An electron in a layer with a Coulomb-like wall potential, an electric field and a Neumann wall: local-energy bounds

In effective atomic units, H = −½ d²/dz² + 1/z − 20z acts in the 1D continuum region 0 < z < 1, with ψ = 0 at z = 0 and ∂ψ/∂z = 0 at z = 1. The electric force is 20, towards the right wall. Bound E, the lowest level, from both sides.

Bounds, including intermediate ones, are rounded outwards (lower ones down, upper ones up). Gaps and shortfalls come from the printed numbers.

Since 1/z − 20z ≥ −19, and the lowest level without it is at least 1.233, E ≥ −17.77.

Put z = x and write ψ = f(x). On 0 < x < 1,
  Hf = [−x f″ + (2 − 40x²)f]/(2x).
The boundary conditions are f(0) = 0 and f′(1) = 0. If f > 0 inside, E lies between the extremes of the local energy e = Hf/f (Barta). For e to stay finite, f needs f″(0) = 2f′(0).

Degree 3 allows:
  f = x(1 + x − x²) = x + x² − x³,
  f′ = 1 + 2x − 3x²,
  f″ = 2 − 6x,
  2x·Hf = 8x² − 42x³ − 40x⁴ + 40x⁵,
  e = (4 − 21x − 20x² + 20x³)/(1 + x − x²).
Expand both polynomials in x^j(1 − x)^(3 − j):
j | numerator | denominator | ratio
0 | 4 | 1 | 4.0
1 | −9 | 4 | −2.3
2 | −50 | 4 | −12.5
3 | −17 | 1 | −17.0
The denominators are positive, so f has no other zero and e is a weighted mean of the ratios. Rows 3 and 0 prove −17.0 ≤ E ≤ 4.0.

Degree 8 does better:
  f = x(2 + 2x + 9x² + 3x⁴ + 2x⁵ − 20x⁶ + 10x⁷) = 2x + 2x² + 9x³ + 3x⁵ + 2x⁶ − 20x⁷ + 10x⁸,
  f′ = 2 + 4x + 27x² + 15x⁴ + 12x⁵ − 140x⁶ + 80x⁷,
  f″ = 4 + 54x + 60x³ + 60x⁴ − 840x⁵ + 560x⁶,
  2x·Hf = −50x² − 62x³ − 140x⁴ − 414x⁵ + 844x⁶ − 720x⁷ − 60x⁸ + 800x⁹ − 400x¹⁰,
  e = (−25 − 31x − 70x² − 207x³ + 422x⁴ − 360x⁵ − 30x⁶ + 400x⁷ − 200x⁸)/(2 + 2x + 9x² + 3x⁴ + 2x⁵ − 20x⁶ + 10x⁷).
Expand both polynomials in x^j(1 − x)^(8 − j):
j | numerator | denominator | ratio
0 | −25 | 2 | −12.500
1 | −231 | 18 | −12.833
2 | −987 | 79 | −12.494
3 | −2678 | 208 | −12.875
4 | −4498 | 348 | −12.925
5 | −4627 | 376 | −12.306
6 | −3049 | 237 | −12.865
7 | −924 | 72 | −12.833
8 | −101 | 8 | −12.625
Rows 4 and 5, rounded outwards, prove −12.926 ≤ E ≤ −12.305. Subdivision sharpens that to −12.752 ≤ E ≤ −12.500, with e least near x = 0.84.

The next level is Δ ≈ 16.3 higher. Polynomials fitted to flatten e about a numerical solution's energy, checked exactly, give:
degree | lower | upper | gap/Δ | seconds
5 | −13.4 | −11.9 | 0.092 | 0.009
7 | −12.86 | −12.54 | 0.020 | 0.01
9 | −12.726 | −12.709 | 0.0010 | 0.02
11 | −12.71791 | −12.71757 | 2.1e-5 | 0.02
14 | −12.7177385 | −12.7177368 | 1.0e-7 | 0.03

At E ≈ −12.718 the eigenfunction's series begins x + x² + 4.57x³ − 0.452x⁴ + 3.77x⁵, and f/2 begins x + x² + 4.5x³ + 1.5x⁵. The printed f of degree 8 has ⟨z⟩ ≈ 0.8112, against 0.8112 for the eigenfunction (both uncertified). Its bounds are 0.015 Δ apart, while its mean energy is only 4.5e-7 Δ above E (from unrounded values). The comparison bound falls short of the best upper bound by 0.31 Δ (potential's minimum).

The lowest level of H + gz is concave in g, with slope ⟨z⟩. Local-energy bounds put it above −12.636632 at g = 0.1, above −12.798868 at g = −0.1 and below −12.717737 at g = 0. The two chords give 0.81105 ≤ ⟨z⟩ ≤ 0.81131.